The zero-point energy of springs on a graph of six sites and eight bonds

Each site has a position x and a momentum p = −i∂/∂x. Enclose the lowest eigenvalue E₀ of
  (a) 2H = Σ pᵢ² + x₁² + x₂² + x₃² + x₄² + x₅² + x₆² + 3(x₁ − x₂)² + 3(x₁ − x₃)² + 3(x₂ − x₃)² + 3(x₂ − x₄)² + 3(x₃ − x₄)² + 3(x₃ − x₅)² + 3(x₄ − x₅)² + 3(x₄ − x₆)²
  (b) 2H = Σ pᵢ² + 2x₁² + 3x₂² + 3x₃² + 2x₄² + 3x₅² + 3x₆² + 4(x₁ − x₂)² + 3(x₁ − x₃)² + 4(x₂ − x₃)² + 2(x₂ − x₄)² + 2(x₃ − x₄)² + 2(x₃ − x₅)² + 2(x₄ − x₅)² + 2(x₄ − x₆)²

Bounds are rounded outwards (lower ones down, upper ones up), and the rounded matrix W has its diagonal lowered where the proof needs it. Percentages come from the rounded numbers as printed.

(a) The potential is xᵀKx/2, with K = [[7, −3, −3, 0, 0, 0], [−3, 10, −3, −3, 0, 0], [−3, −3, 13, −3, −3, 0], [0, −3, −3, 13, −3, −3], [0, 0, −3, −3, 7, 0], [0, 0, 0, −3, 0, 4]]. Dropping the springs gives E₀ ≥ 3, and a product of Gaussians gives E₀ ≤ ½Σ√Kᵢᵢ = 1 + √7 + √10/2 + √13 ≤ 8.8325. The exact answer is ½ tr √K, so let W be a rounded, symmetric √K. With A = ∇ + Wx and R = K − W², 2H = A†·A + ΣWᵢᵢ + xᵀRx. If R is diagonally dominant then R ⪰ 0, and ½ tr W is a lower bound. The energy of the state exp(−xᵀWx/2) exceeds that by ¼ tr(RW⁻¹), which is at most (tr R)/(4w) if W ⪰ w > 0.

Keeping only the diagonal and the bonds, take W = [[2.1, −0.6, −0.6, 0, 0, 0], [−0.6, 2.6, −0.6, −0.6, 0, 0], [−0.6, −0.6, 3.2, −0.6, −0.6, 0], [0, −0.6, −0.6, 3.2, −0.6, −0.6], [0, 0, −0.6, −0.6, 2.1, 0], [0, 0, 0, −0.6, 0, 1.5]].
Then R = [[1.87, −0.54, −0.18, −0.72, −0.36, 0], [−0.54, 2.16, −0.24, 0.12, −0.72, −0.36], [−0.18, −0.24, 1.32, 0.12, −0.18, −0.36], [−0.72, 0.12, 0.12, 1.32, −0.18, −0.18], [−0.36, −0.72, −0.18, −0.18, 1.87, −0.36], [0, −0.36, −0.36, −0.18, −0.36, 1.39]], whose diagonal dominates by 0.07, 0.18, 0.24, 0, 0.07, 0.13. So E₀ ≥ 7.35. Gershgorin's discs give w = 0.8, and E₀ ≤ 7.35 + 9.93/(4·0.8) = 669/64 ≤ 10.4532, which does not improve on the earlier upper bound.

Take W = [[2.44, −0.62, −0.6, −0.12, −0.1, −0.04], [−0.62, 2.94, −0.58, −0.56, −0.14, −0.08], [−0.6, −0.58, 3.36, −0.56, −0.58, −0.08], [−0.12, −0.56, −0.56, 3.38, −0.58, −0.6], [−0.1, −0.14, −0.58, −0.58, 2.44, −0.1], [−0.04, −0.08, −0.08, −0.6, −0.1, 1.86]].
Then R = [[0.276, −0.0968, −0.008, −0.0668, −0.0204, −0.0076], [−0.0968, 0.296, −0.1192, 0.0108, 0.022, −0.0372], [−0.008, −0.1192, 0.3576, −0.0068, −0.11, −0.0468], [−0.0668, 0.0108, −0.0068, 0.2376, −0.0996, −0.0084], [−0.0204, 0.022, −0.11, −0.0996, 0.334, 0.0204], [−0.0076, −0.0372, −0.0468, −0.0084, 0.0204, 0.156]], whose diagonal dominates by 0.0764, 0.01, 0.0668, 0.0452, 0.0616, 0.0356. So E₀ ≥ 8.21. Gershgorin's discs give w = 0.94, and E₀ ≤ 8.21 + 1.6572/(4·0.94) ≤ 8.6508.

Hence 8.21 ≤ E₀ ≤ 8.6508, a gap of 7.8% of the upper bound on what the springs add (8.6508 − 3 = 5.6508). Numerically (uncertified) E₀ ≈ 8.3600, so the upper bound has 66% of the slack.

(b) Now K = [[9, −4, −3, 0, 0, 0], [−4, 13, −4, −2, 0, 0], [−3, −4, 14, −2, −2, 0], [0, −2, −2, 10, −2, −2], [0, 0, −2, −2, 7, 0], [0, 0, 0, −2, 0, 5]]. Without springs, E₀ ≥ √2 + 2√3 ≥ 4.8783, and a product of Gaussians gives E₀ ≤ ½Σ√Kᵢᵢ = 3/2 + √5/2 + √7/2 + √10/2 + √13/2 + √14/2 ≤ 9.1957.

Keeping only the diagonal and the bonds, take W = [[2.6, −0.7, −0.5, 0, 0, 0], [−0.7, 3.2, −0.6, −0.4, 0, 0], [−0.5, −0.6, 3.4, −0.4, −0.4, 0], [0, −0.4, −0.4, 2.9, −0.4, −0.4], [0, 0, −0.4, −0.4, 2.3, 0], [0, 0, 0, −0.4, 0, 2]].
Then R = [[1.5, −0.24, −0.42, −0.48, −0.2, 0], [−0.24, 1.75, −0.55, 0.2, −0.4, −0.16], [−0.42, −0.55, 1.51, 0.12, 0.12, −0.16], [−0.48, 0.2, 0.12, 0.95, −0.08, −0.04], [−0.2, −0.4, 0.12, −0.08, 1.39, −0.16], [0, −0.16, −0.16, −0.04, −0.16, 0.84]], whose diagonal dominates by 0.16, 0.2, 0.14, 0.03, 0.43, 0.32. So E₀ ≥ 8.2. Gershgorin's discs give w = 1.3, and E₀ ≤ 8.2 + 7.94/(4·1.3) = 2529/260 ≤ 9.7270, which does not improve on the earlier upper bound.

Take W = [[2.84, −0.7, −0.54, −0.08, −0.04, −0.02], [−0.7, 3.42, −0.64, −0.36, −0.06, −0.02], [−0.54, −0.64, 3.58, −0.36, −0.36, −0.04], [−0.08, −0.36, −0.36, 3.04, −0.38, −0.38], [−0.04, −0.06, −0.36, −0.38, 2.54, −0.04], [−0.02, −0.02, −0.04, −0.38, −0.04, 2.14]].
Then R = [[0.1444, 0.0048, −0.0252, 0.0012, −0.0524, 0.032], [0.0048, 0.2704, −0.05, 0.0088, −0.0384, −0.0676], [−0.0252, −0.05, 0.2216, −0.0424, 0.0048, 0.054], [0.0012, 0.0088, −0.0424, 0.204, −0.0492, −0.07], [−0.0524, −0.0384, 0.0048, −0.0492, 0.2676, 0.0264], [0.032, −0.0676, 0.054, −0.07, 0.0264, 0.272]], whose diagonal dominates by 0.0288, 0.1008, 0.0452, 0.0324, 0.0964, 0.022. So E₀ ≥ 8.78. Gershgorin's discs give w = 1.46, and E₀ ≤ 8.78 + 1.38/(4·1.46) ≤ 9.0164.

Hence 8.78 ≤ E₀ ≤ 9.0164, a gap of 5.7% of the upper bound on what the springs add (9.0164 − 4.8783 = 4.1381). Numerically E₀ ≈ 8.9035, so the lower bound has 52% of the slack.